Extended Bose–Hubbard model on the kagome lattice at fixed chemical potential: moment bootstrap

Each site of the infinite kagome lattice (corner-sharing triangles) holds any number of bosons, n = b†b. A site has 4 neighbours.
H = −Σ_⟨ij⟩ (b_i†b_j + h.c.) + 3 Σ_⟨ij⟩ n_i n_j + 8 Σ n_i(n_i − 1) − 18 Σ n_i.
Bound e, the lowest energy per site over all particle numbers.

Bounds and proved ranges are rounded outwards (lower ends down, upper ends up). Gaps come from the rounded bounds.

For a first lower bound, dropping (b_i − b_j)†(b_i − b_j) ≥ 0 and n_i n_j ≥ 0 from every bond leaves 8n(n − 1) − 22n on each site. For n = 0, 1, 2, … this convex function starts 0, −22, −28, −18, 8, so e ≥ −28.

Trial states give the upper bounds −12.33 from a mean-field product with ⟨n⟩ = 1.00 and |⟨b⟩| = 0.67; −12.54 from a product of clusters of 3 sites.

The bootstrap works with the moments of a large periodic lattice's ground state, which stays a ground state when averaged over the space group, complex conjugation and the global phase. Let 1 be a neighbour of site 0, and average over the choices. Then
e = −18⟨n⟩ + 8⟨b†²b²⟩ − 4⟨b₀†b₁⟩ + 6⟨n₀n₁⟩.
Minimizing this under constraints that the ground state obeys gives a lower bound. For any operators O, the matrix ⟨O†O′⟩ is positive (positivity), and ⟨[H, O]⟩ = 0 (stationarity). As no O can lower the energy, the matrix G(O, O′) = ½⟨O†[H, O′] + O′†[H, O]⟩ is positive too (stability). For example,
G(b, b) = 18⟨n⟩ − 16⟨b†²b²⟩ + 4⟨b₀†b₁⟩ − 12⟨n₀n₁⟩
G(b†, b†) = −18 + 26⟨n⟩ + 16⟨b†²b²⟩ − 4⟨b₀†b₁⟩ + 12⟨n₀n₁⟩
G(n, n) = 4⟨b₀†b₁⟩
G(b², b²) = 20⟨b†²b²⟩ − 32⟨b†³b³⟩ + 8⟨b₀†²b₀b₁⟩ − 24⟨b₀†²b₁†b₀²b₁⟩
G(b†b², b†b²) = 2⟨b†²b²⟩ − 30⟨b†³b³⟩ − 16⟨b†⁴b⁴⟩ + 8⟨b₀†²b₀b₁⟩ − 12⟨b₀†²b₁†b₀²b₁⟩ + 4⟨b₀†³b₀²b₁⟩ − 12⟨b₀†³b₁†b₀³b₁⟩
G(b†², b†²) = −40 + 160⟨n⟩ + 172⟨b†²b²⟩ + 32⟨b†³b³⟩ − 16⟨b₀†b₁⟩ + 96⟨n₀n₁⟩ − 8⟨b₀†²b₀b₁⟩ + 24⟨b₀†²b₁†b₀²b₁⟩
G(b, b†b²) = 2⟨b†²b²⟩ − 16⟨b†³b³⟩ + 4⟨b₀†²b₀b₁⟩ − 12⟨b₀†²b₁†b₀²b₁⟩

The first rung is positivity for the operators 1, b₀², b₀³, and b, b† and n on site 0 and its 4 neighbours. Later rungs add stationarity and stability, which grow with the moments in use, and these groups of operators with their adjoints (not counting any that the first rung has):
hops (8 operators): b_i†b_j, n_j on bonds at site 0
far (44 operators): b within three steps
two-step (28 operators): b_i†b_k for two-step paths that contain site 0, other than the hops
cubics (42 operators): b_i, n_i b_i, n_i b_j, b_i†b_j² on the hops' bonds
pairs (17 operators): b_i², b_i b_j there
quartics (25 operators): b_i†²b_i², b_i†²b_i b_j, n_i n_j there
integers: ⟨O†(n₀ − m)(n₀ − m − 1)O′⟩ is positive, for m = 0…3 and O of degree 2 or less
Each dual certificate is checked in interval arithmetic. Its residual is controlled by a priori bounds ⟨b†ᵏbᵏ⟩ ≤ 2.4, 3.3, 3.2, 1.8, … for k = 1, 2, …, which follow from G(bᵏ, bᵏ) ≥ 0.

Each row keeps the earlier constraints. Where there was a choice, the first column shows the gap that each candidate would leave, and the best was taken. Gaps to −12.54 are relative to the size of the best trial state's hopping energy, which is 1.96.
gap if added | added | moments | largest matrix | e ≥ | gap | seconds (other candidates excluded)
– | first rung | 9 | 6 | −16.08 | 181% | 0.02
– | stationarity and stability | 26 | 6 | −16.08 | 181% | 0.02
hops 51%, far 181%, two-step 89%, cubics 63%, pairs 181%, quartics 177%, integers 158% | hops | 73 | 14 | −13.53 | 51% | 0.05
far 51%, two-step 42%, cubics 40%, pairs 44%, quartics 38%, integers 51% | quartics | 183 | 39 | −13.28 | 38% | 0.09
far 38%, two-step 32%, cubics 35%, pairs 37%, integers 37% | two-step | 331 | 67 | −13.17 | 32% | 0.3
far 32%, cubics 29%, pairs 31%, integers 30% | cubics | 608 | 67 | −13.10 | 29% | 0.9
far 25%, pairs 28%, integers 28% | far | 1353 | 67 | −13.03 | 25% | 5
pairs 25%, integers 24% | integers | 1363 | 67 | −13.02 | 24% | 6
– | pairs | 1365 | 67 | −13.02 | 24% | 6
The last rung has 91 stationarity equations. Its gap is 38% without stability, 31% without hops, 30% without cubics, 29% without quartics, 28% without far, 27% without two-step, 25% without integers and still 24% without stationarity or without pairs.

Some optimal moments of the first and last rungs follow. They are uncertified, and quantities at an optimum use their unrounded values. Extremizing a moment on the last rung, with the energy held below the best trial state's, proves a range for it. A dash marks a first-rung moment that isn't in e, or a range that wasn't calculated.
moment | first rung | last rung | proved range
⟨n⟩ | 1.07 | 1.01 | 0.87 to 1.13
⟨b†²b²⟩ | 0.08 | 0.22 | 0.05 to 0.46
⟨b₀†b₁⟩ | 1.07 | 0.60 | 0.23 to 0.81
⟨n₀n₁⟩ | 1.148 | 0.963 | –
⟨b†³b³⟩ | – | 0.012 | –
At the last optimum, G(b, b†b²)² ≤ G(b, b) G(b†b², b†b²) reads 0.294² ≤ 5.45 × 0.945. The bounds leave open whether the density is exactly 1. In all, −13.02 ≤ e ≤ −12.54. Fitted to the last rung's moments, the operator A ≈ b₀ + 2.33n₀b₀ − 0.63 Σ_j b_j + 0.12n₀ Σ_j b_j − 0.1 Σ_j n_j b_j has ⟨A†A⟩ = 0.043 before rounding, against 1.0 for its first term alone, so its square is a nearly tight constraint.

With stationarity, stability, hops, quartics and two-step added, at other chemical potentials:
coefficient of Σ n | e ≥ | trial state's e | ⟨n⟩
−10 | −6.21 | −5.54 | 0.51 to 0.91
−14 | −9.47 | −8.75 | 0.66 to 1.03
−22 | −17.43 | −16.77 | 0.94 to 1.30
−26 | −22.26 | −21.54 | 1.08 to 1.45